Three polarized electrons on a sphere around a monopole

Three polarized electrons move on a continuous sphere of radius R = 5 bohr, pierced evenly by seven flux quanta (all Landau levels, no Zeeman term). In units of R and ħ²/mR², and with kinetic momenta π, H = Σ½πᵢ² + ΣV over three pairs, with V = 5/r along the chord r. E is the lowest level with L = 11/2.

Bounds are rounded outwards (lower ones down, upper ones up). Gaps come from the printed numbers.

Shells l = 7/2, 9/2, 11/2, 13/2, … have energies 1.75, 6.25, 11.75, 18.25, … This symmetry first occurs in the configuration (7/2)³, and has 1, 3, 4, 4, 1, 8, 3, … multiplets at kinetic energies 5.25, 9.75, 14.25, 15.25, 18.75, 19.75, 21.75, … So r ≤ 2 gives E ≥ 5.25 + 3 × 2.5 = 12.75.

In Legendre polynomials 1/r = ΣPₖ and r = 4/3 − (4/5)P₁ − (4/21)P₂ − (4/45)P₃ − (4/77)P₄ − … By exchange symmetry and angular momentum J, that state and the first of some other symmetries have these numbers of pairs.
pair | J | ⟨1/r⟩ = ⟨P₀⟩ + ⟨P₁⟩ + … | ⟨r⟩ | L = 11/2 | L = 9/2 | L = 7/2 | L = 15/2
(7/2)², antisymmetric | 0 | 1 − 7/9 + 7/15 − 7/33 + 7/99 + … = 8/15 | 32/17 | 0 | 0 | 3/4 | 0
(7/2)², antisymmetric | 2 | 1 − 17/27 + 49/225 − 1/99 − 7/297 + … ≈ 0.56218 | 1.7974 | 5/6 | 13/42 | 5/12 | 0
(7/2)², antisymmetric | 4 | 1 − 23/81 − 7/45 + 101/1089 + 7/891 + … ≈ 0.65303 | 1.5817 | 13/22 | 150/77 | 3/4 | 15/22
(7/2)², antisymmetric | 6 | 1 + 7/27 − 7/45 − 119/1089 − 7/297 + … ≈ 0.96878 | 1.1666 | 52/33 | 49/66 | 13/12 | 51/22
For L = 11/2, first order is 5.25 + 5 × (0.4685 + 0.3859 + 1.5266), so E ≤ 17.155. Bazley's V ≥ Π(ΠV⁻¹Π)⁻¹Π, with Π projecting on this configuration, puts 1/⟨r⟩ for ⟨1/r⟩, giving 5.25 + 5 × (0.4636 + 0.3736 + 1.3507) ≈ 16.190, but the untouched levels start at 9.75, so only that much is proved.

Projecting V + c on all products under a kinetic cut leaves the others above cut − 3c. For example 1/(V + 13) ≈ 0.0577 − 0.0113P₁ − 0.00762P₂ − 0.00554P₃ − … Against Rayleigh–Ritz there, relative to the Coulomb shift 11.3:
cut | multiplets | c | lower | upper | gap | time
15.25 | 8 | 0 | 15.250 | 16.571 | 12% | 20 ms
21.75 | 21 | 1.7 | 16.490 | 16.518 | 0.25% | 60 ms
29.75 | 44 | 4.4 | 16.498 | 16.512 | 0.12% | 0.15 s
39.25 | 90 | 7.5 | 16.5025 | 16.5090 | 0.058% | 0.31 s
55.75 | 191 | 13 | 16.5048 | 16.5076 | 0.025% | 1.4 s
At the last cut c = 0 would give 16.5025. Altogether 16.5048 ≤ E ≤ 16.5076. In the trial state's main configurations, the projected (and trial) state has weight 0.909 (0.908) in (7/2)³, 0.077 (0.077) in (7/2)²(9/2), 0.010 (0.010) in (7/2)(9/2)² and 0.003 (0.003) in (7/2)²(11/2), and its pairs average P₁ ≈ −0.203 (−0.203), P₂ ≈ −0.052 (−0.052) and P₃ ≈ −0.049 (−0.049).

The same method encloses those other symmetries' lowest levels.
symmetry | first in | first order | lowest level | against E
L = 9/2 | (7/2)³ | 5.25 + 5 × (0.1740 + 1.2721 + 0.7192) ≈ 16.077 | [15.6520, 15.6540] | 0.8508 to 0.8556 below
L = 7/2 | (7/2)³ | 5.25 + 5 × (0.4000 + 0.2342 + 0.4898 + 1.0495) ≈ 16.118 | [15.6779, 15.6813] | 0.8235 to 0.8297 below
L = 15/2 | (7/2)³ | 5.25 + 5 × (0.4452 + 2.2458) ≈ 18.705 | [17.5192, 17.5237] | 1.0116 to 1.0189 above